Classical Heisenberg spins on the stuffed kagome lattice, with J₁, J₁′, J₂, J₃ and J₃′

The infinite stuffed kagome lattice consists of the integer points (x, y), of type A where x and y are both even and B elsewhere, with metric R² = x² + xy + y². Each site has a classical unit vector S in three dimensions, and H = Σ J Sᵢ·Sⱼ, counting each pair once, with couplings labelled by symmetry class.

class | R² | example | pairs per site
1 | 1 | (0,0) to (1,0), A–B | 3/2
1′ | 1 | (1,0) to (0,1), B–B | 3/2
2 | 3 | (0,0) to (1,1), A–B | 3/2
3 | 4 | (0,1) to (2,1), B–B, ends share no class-1 neighbours | 3/2
3′ | 4 | (0,0) to (2,0), A–A | 3/4

Bound the ground-state energy per site, E₀, for (J₁, J₁′, J₂, J₃, J₃′) = (−4, 1, 4, −1, −2), (4, 3, 2, 2, 2), (3, −3, −1, 1, 2) and (20, 19, 6, 5, 5).

Decimal bounds are rounded outwards (lower ones down, upper ones up). Gaps come from the printed bounds.

The Luttinger–Tisza method relaxes |S| = 1 on every site to ⟨|S|²⟩ = 1 on average. The energy is then a quadratic form in Fourier modes, so E₀ ≥ min λ(k), where λ is the lowest eigenvalue of Λ = ½ Σ J e^(ik·r), summed over the separations r from one sublattice to another. Here k·r = ux + vy, and the sublattices are those of (0,0), (0,1), (1,0) and (1,1). The nonzero upper entries are
Λ₁₁ = J₃′(cos 2u + cos(2u−2v) + cos 2v)
Λ₁₂ = J₁ cos v + J₂ cos(2u−v)
Λ₁₃ = J₁ cos u + J₂ cos(u−2v)
Λ₁₄ = J₁ cos(u−v) + J₂ cos(u+v)
Λ₂₂ = J₃(cos 2u + cos(2u−2v))
Λ₂₃ = J₁′ cos(u−v)
Λ₂₄ = J₁′ cos u
Λ₃₃ = J₃(cos(2u−2v) + cos 2v)
Λ₃₄ = J₁′ cos v
Λ₄₄ = J₃(cos 2u + cos 2v)

Symmetric points of the zone, with some exact eigenvalues, are:
k₁ = (0°, 0°): 2J₃ − J₁′ (×2), and two more
k₂ = (90°, 0°): −J₁′, J₁′, and two more
k₃ = (−60°, 60°): (J₁′ − 2J₃)/2 (×2), and two more

For (−4, 1, 4, −1, −2), in terms of each class's mean C = ⟨Sᵢ·Sⱼ⟩, the energy per site is E = −6C₁ + (3/2)C₁′ + 6C₂ − (3/2)C₃ − (3/2)C₃′ ≥ −33/2. A squared sum of the spins a, b, c, … of a cluster is never negative, and averaging it over the cluster's symmetry images constrains these means. Brackets give the classes of its pairs. Elaborate squares can do better than simple ones, but are listed only where they match the best bound from λ.
On the equilateral triangle a (0,0), b (1,0), c (0,1) [ab, ac in class 1; bc in 1′], L₁ = ⟨|b + c − a|²⟩ = 3 − 4C₁ + 2C₁′ ≥ 0.
On the rectangle a (2,−1), b (0,0), c (2,0), d (0,1) [ac, bd in 1; ab, cd in 2; ad in 3; bc in 3′], ⟨|c + d − a − b|²⟩ = 4 − 4C₁ + 4C₂ − 2C₃ − 2C₃′, so L₂ = 2 − 2C₁ + 2C₂ − C₃ − C₃′ ≥ 0. So E + 33/4 = (3/4)L₁ + (3/2)L₂ + 3(1 + C₂) ≥ 0.
In floating point, λ = −6, −6, −9 at the symmetric points. The least found is −9, at k₃. That is weaker than the bound so far. The eigenvector at (60°, −60°) would need |S|² in about the ratio 1 : 4/9 : 4/9 : 4/9 on the sublattices.
Lyons and Kaplan fix ⟨|S|²⟩ on each type of site, so a shift of Λ’s diagonal that sums to zero costs unit spins nothing. Adding 27/4 on A and −9/4 on B lifts the least λ to −33/4, at k₃.
Coplanar spins at azimuth k·r + φ on the site at r (one φ for each sublattice), with k = (60°, −60°), φ = (0°, 0°, 0°, 180°), all at polar angle 90° (as whenever none is given), have C = (1/2, −1/2, −1, −1/2, −1/2) and E = −33/4. So E₀ = −33/4. Relative to the size of the upper bound, the gaps were 100% (bonds) and 0 (squares).

For (4, 3, 2, 2, 2), E = 6C₁ + (9/2)C₁′ + 3C₂ + 3C₃ + (3/2)C₃′ ≥ −18.
On (0,1), (1,1), (2,1) [ab, bc in 1′; ac in 3], L₃ = ⟨|a + b + c|²⟩ = 3 + 4C₁′ + 2C₃ ≥ 0.
On a (2,−1), b (0,0), c (1,0), d (2,0), e (0,1) [ad, bc, be, cd in 1; ac, ce in 1′; ab, de in 2; ae in 3; bd in 3′], L₄ = ⟨|a + b + c + d + e|²⟩ = 5 + 8C₁ + 4C₁′ + 4C₂ + 2C₃ + 2C₃′ ≥ 0. So E + 45/8 = (3/8)L₃ + (3/4)L₄ + (3/4)(1 + C₃) ≥ 0.
Here λ = −2.5830, −5.2361, −5 at the symmetric points. The least found is −5.2361, at k₂. A grid of N steps along each reciprocal period misses at most B(2π/N)²/8, where B sums bounds on Λ's second derivatives in those phases. With B = 18, the grids N = 8, 64, 8192 (refined only where needed, in interval arithmetic) each have the least λ = −5.23607, and so prove E₀ ≥ −6.7, −5.258, −5.2361.
Adding 3/13 on A and −1/13 on B lifts the least λ to −5.2321, at k₂. With B = 18, the grid N = 8192 has the least λ = −5.23205, and so proves E₀ ≥ −5.2321.
Coplanar spins with k = (60°, −60°), φ = (0°, 0°, 0°, 180°) have C = (1/2, −1/2, −1, −1/2, −1/2) and E = −9/2. Noncoplanar spins, optimized in the 16-site cell with periods (4,0), (0,4) (directions not listed), have C = (−0.57735, 0, 0.57735, −1, −0.33333) and E ≤ −5.2320. So −5.2321 ≤ E₀ ≤ −5.2320. The gaps were 244% (bonds), 7.5% (squares), 0.078% (Luttinger–Tisza) and 0.0019% (Lyons–Kaplan, all from the grid and rounding).

For (3, −3, −1, 1, 2), E = (9/2)C₁ − (9/2)C₁′ − (3/2)C₂ + (3/2)C₃ + (3/2)C₃′ ≥ −27/2.
On (0,0), (1,0), (2,0) [ab, bc in 1; ac in 3′], ⟨|a + 2b + c|²⟩ = 6 + 8C₁ + 2C₃′, so L₅ = 3 + 4C₁ + C₃′ ≥ 0.
On the sites of L₄, ⟨|b + 2c + d − a − e|²⟩ = 8 + 4C₁ − 8C₁′ − 4C₂ + 2C₃ + 2C₃′, so L₆ = 4 + 2C₁ − 4C₁′ − 2C₂ + C₃ + C₃′ ≥ 0.
On the sites of L₃, L₇ = ⟨|a − b + c|²⟩ = 3 − 4C₁′ + 2C₃ ≥ 0. So E + 51/8 = (3/4)L₅ + (3/4)L₆ + (3/8)L₇ ≥ 0.
Here λ = −5.0828, −6, −11/2 at the symmetric points. The least found is −6.0066, at k = (78.2°, 0°). With B = 14, the grids N = 8, 64, 8192 have the least λ = −6, −6.0065, −6.00657, and so prove E₀ ≥ −7.1, −6.024, −6.0066, in 0.3 s. The eigenvector there would need |S|² = (1.73, 1.87, 0.20, 0.20) on the sublattices.
Adding 9/13 on A and −3/13 on B lifts the least λ to −5.9374, at k = (64.9°, 0°). With B = 14, the grid N = 8192 has the least λ = −5.9374, and so proves E₀ ≥ −5.9375, in 0.3 s. The eigenvector there would need |S|² = (1.0038, 1.6694, 0.6634, 0.6634) on the sublattices.
Coplanar spins with k = (70.8°, 35.4°), φ = (0°, 180°, 180°, 180°) have C = (−0.65304, 0.65304, −0.14734, −0.04199, −0.04199) and E ≤ −5.7823. Noncoplanar spins, optimized in the 36-site cell with periods (6,0), (0,6) (directions not listed), have C = (−0.67973, 0.60343, −0.06274, −0.07283, −0.03524) and E ≤ −5.8422. So −5.9375 ≤ E₀ ≤ −5.8422. The gaps were 131% (bonds), 9.1% (squares), 2.8% (Luttinger–Tisza) and 1.6% (Lyons–Kaplan).

For (20, 19, 6, 5, 5), E = 30C₁ + (57/2)C₁′ + 9C₂ + (15/2)C₃ + (15/4)C₃′ ≥ −315/4.
On (1,0), (0,1), (1,1) [all pairs in class 1′], ⟨|a + b + c|²⟩ = 3 + 6C₁′, so L₈ = 1 + 2C₁′ ≥ 0.
On a (2,−1), b (0,0), c (1,0), d (0,1) [bc, bd in 1; ac, cd in 1′; ab in 2; ad in 3], ⟨|a + b + 2c + 2d|²⟩ = 10 + 8C₁ + 12C₁′ + 2C₂ + 4C₃, so L₉ = 5 + 4C₁ + 6C₁′ + C₂ + 2C₃ ≥ 0.
On the sites of L₄, ⟨|a + b + 2c + d + e|²⟩ = 8 + 12C₁ + 8C₁′ + 4C₂ + 2C₃ + 2C₃′, so L₁₀ = 4 + 6C₁ + 4C₁′ + 2C₂ + C₃ + C₃′ ≥ 0. So E + 207/8 = (9/8)L₈ + (15/8)L₉ + (15/4)L₁₀ + (3/8)(1 − C₂) ≥ 0.
Here λ = −16.4609, −21.7215, −26.5232 at the symmetric points. The least found is −26.5232, at k₃. That is weaker than the bound so far. The eigenvector at (60°, −60°) would need |S|² = (0.4684, 1.1772, 1.1772, 1.1772) on the sublattices.
Adding −51/8 on A and 17/8 on B lifts the least λ to −207/8, at k₃.
Coplanar spins with k = (60°, −60°), φ = (0°, 180°, 180°, 0°) have C = (−1/2, −1/2, 1, −1/2, −1/2) and E = −207/8. So E₀ = −207/8. The gaps were 204% (bonds) and 0 (squares).